Ground-state bootstrap of an anharmonic well in a magnetic field

A spinless particle of unit mass and charge moves in ℝ³, with ħ = 1, in a uniform field B = 1 along z. H = ½(p − A)² + V, with A = ½B(−y, x, 0) and
  V = 2x² + 0.5x⁴ + y⁴ + z² + 0.25z⁴ + 0.1x²y² + 0.5x²z.
Bound the ground energy E₀ on both sides.

Bounds, including those on V and trial energies, are rounded outwards (lower ones down, upper ones up). Widths and growth factors come from the printed numbers, and keep two significant digits.

Expanded,
  H = 0.5p_x² + 0.5p_y² + 0.5p_z² − 0.5xp_y + 0.5yp_x + 0.5x⁴ + 0.1x²y² + y⁴ + 0.25z⁴ + 0.5x²z + 2.125x² + 0.125y² + z².
Means are averaged over the symmetries (x, y) → (−x, −y); y → −y with complex conjugation. The equations of motion are
  i[H, x] = p_x + 0.5y
  i[H, y] = p_y − 0.5x
  i[H, z] = p_z
  i[H, p_x] = 0.5p_y − 2x³ − 0.2xy² − xz − 4.25x
  i[H, p_y] = −0.5p_x − 0.2x²y − 4y³ − 0.25y
  i[H, p_z] = −z³ − 0.5x² − 2z
and stationarity gives
  O = xy: ⟨xp_y⟩ + ⟨yp_x⟩ − 0.5⟨x²⟩ + 0.5⟨y²⟩ = 0
  O = xp_x: ⟨p_x²⟩ + 0.5⟨xp_y⟩ + 0.5⟨yp_x⟩ − 2⟨x⁴⟩ − 0.2⟨x²y²⟩ − ⟨x²z⟩ − 4.25⟨x²⟩ = 0
  O = yp_y: ⟨p_y²⟩ − 0.5⟨xp_y⟩ − 0.5⟨yp_x⟩ − 0.2⟨x²y²⟩ − 4⟨y⁴⟩ − 0.25⟨y²⟩ = 0
  O = zp_z: ⟨p_z²⟩ − ⟨z⁴⟩ − 0.5⟨x²z⟩ − 2⟨z²⟩ = 0
No operator lowers the ground energy, so ⟨O†[H, O]⟩ ≥ 0:
  O = x − iy: −⟨xp_y⟩ + ⟨yp_x⟩ + 0.5⟨x²⟩ + 0.5⟨y²⟩ + 1 ≥ 0
  O = p_x + ip_y: −0.5⟨p_x²⟩ − 0.5⟨p_y²⟩ + 2⟨x³p_y⟩ − 0.2⟨x²yp_x⟩ + 0.2⟨xy²p_y⟩ − 4⟨y³p_x⟩ + ⟨xzp_y⟩ + 4.25⟨xp_y⟩ − 0.25⟨yp_x⟩ + 3.1⟨x²⟩ + 6.1⟨y²⟩ + 0.5⟨z⟩ + 2.25 ≥ 0
  O = p_x − ip_y: 0.5⟨p_x²⟩ + 0.5⟨p_y²⟩ − 2⟨x³p_y⟩ + 0.2⟨x²yp_x⟩ − 0.2⟨xy²p_y⟩ + 4⟨y³p_x⟩ − ⟨xzp_y⟩ − 4.25⟨xp_y⟩ + 0.25⟨yp_x⟩ + 3.1⟨x²⟩ + 6.1⟨y²⟩ + 0.5⟨z⟩ + 2.25 ≥ 0
  O = p_x − ix: −⟨p_x²⟩ + 0.5⟨xp_y⟩ − 0.5⟨yp_x⟩ − 2⟨x⁴⟩ − 0.2⟨x²y²⟩ − ⟨x²z⟩ − 1.25⟨x²⟩ + 0.1⟨y²⟩ + 0.5⟨z⟩ + 2.625 ≥ 0
  O = p_z − iz: −⟨p_z²⟩ − ⟨z⁴⟩ − 0.5⟨x²z⟩ − 0.5⟨z²⟩ + 1.5 ≥ 0
Products of x and p are Weyl-ordered.

The lowest Landau level and V ≥ −0.001, which a sum of squares proves, give E₀ ≥ 0.499. With mixed moments, H equals 2.3 + Σ v†Gv, where the positive pivots of G's Gaussian elimination show that it is a sum of squares:
  v = (ip_z, z², y², x², z, 1), G = [0.5, −0.0124, 0, 0.1633, 0.761, −0.004; −0.0124, 0.25, 0, 0, 0, −0.08244; 0, 0, 1, 0.05, 0, −0.3942; 0.1633, 0, 0.05, 0.5, 0.25, −0.123; 0.761, 0, 0, 0.25, 1.16488, −0.0124; −0.004, −0.08244, −0.3942, −0.123, −0.0124, 0.2173], pivots ≈ 0.50, 0.25, 1.0, 0.44, 0.0052, 0.012
    v†Gv = 0.5p_z² + 0.5x⁴ + 0.1x²y² + y⁴ + 0.25z⁴ + 0.5x²z − 0.246x² − 0.7884y² + z² − 0.5437
  v = (p_y, ip_x, iy, x), G = [0.5, −0.142, −0.6713, −0.25; −0.142, 0.5, 0.25, 1.085; −0.6713, 0.25, 0.9134, 0.4665; −0.25, 1.085, 0.4665, 2.371], pivots ≈ 0.50, 0.46, 0.0044, 0.0092
    v†Gv = 0.5p_x² + 0.5p_y² − 0.5xp_y + 0.5yp_x + 2.371x² + 0.9134y² − 1.7563
So E₀ ≥ 2.3.

By themselves, squares O†O with O above weight 2 add nothing, since their leading terms can't cancel. They count in the rows that impose both ⟨O†O⟩ ≥ 0 and ⟨O†[H, O]⟩ ≥ 0. The weights are 1 for x, y and z and 2 for each momentum. The table has the least and greatest ⟨H⟩ that the constraints allow, for all O up to a weight, from exactly checked semidefinite duals. The width between them is relative to E₀ − min V ≈ 2.59.

constraints | free moments | lower | upper | width | seconds
squares only | 21 | 2.31 | none | — | 0.02
both, weight 2 | 23 | 2.31 | 3.03 | 0.28 | 0.07
both, weight 3 | 63 | 2.5920 | 2.619 | 0.010 | 0.3
both, weight 4 | 131 | 2.5940431 | 2.59437 | 1.3×10⁻⁴ | 3
both, weight 5 | 261 | 2.59405167 | 2.59405196 | 1.1×10⁻⁷ | 48

A trial state with 24 oscillator states a mode gives E₀ ≤ 2.59405170. With constraints left out at weight 3, each bound's distance from the opposite end of the best interval, [2.59405167, 2.59405170], grows by the factor in brackets:

restriction | lower | upper
momenta appear in no product | 2.5876 (×3.1) | 3.02 (×17)
no O above weight 2 mixes variables | 2.578 (×7.8) | 2.621 (×1.1)
⟨O†[H, O]⟩ ≥ 0 only to weight 2, stationarity kept | 2.31 (×140) | 3.03 (×17)
⟨O†O⟩ only to weight 2 | 2.32 (×130) | 3.03 (×17)

With ⟨H⟩ at most the trial state's energy, the constraints bound other means, beside uncertified values.

mean of | certified at weight 3 | an optimum with squares only
L = xp_y − yp_x | [0.0049, 0.0076] | 0.020
x² + y² | [0.4917, 0.4959] | 0.61
x² − y² | [−0.0717, −0.0667] | −0.16
(x² + y²)² | [0.4609, 0.4699] | 0.37

The trial states (x + iy)ᵐ exp(−(x² + y²)/4v − z²/1.16) have energies
  m = 0: 0.25/v + 909567/1160000 + 2.25v + 4.6v² ≤ 2.631 at v = 0.24
  m = 1: 0.5/v + 329567/1160000 + 4.5v + 13.8v² ≤ 4.215 at v = 0.22
At B = 0, weight 3 and a trial state put the ground energy in [2.5309, 2.5331], so the diamagnetic shift is in [0.06095, 0.06316]. In other fields, at weight 3:

B | E₀ | ⟨xp_y − yp_x⟩
0.5 | [2.546, 2.575] | [0.0005, 0.0081]
1.5 | [2.666, 2.691] | [0.004, 0.018]
2 | [2.766, 2.790] | [0.007, 0.023]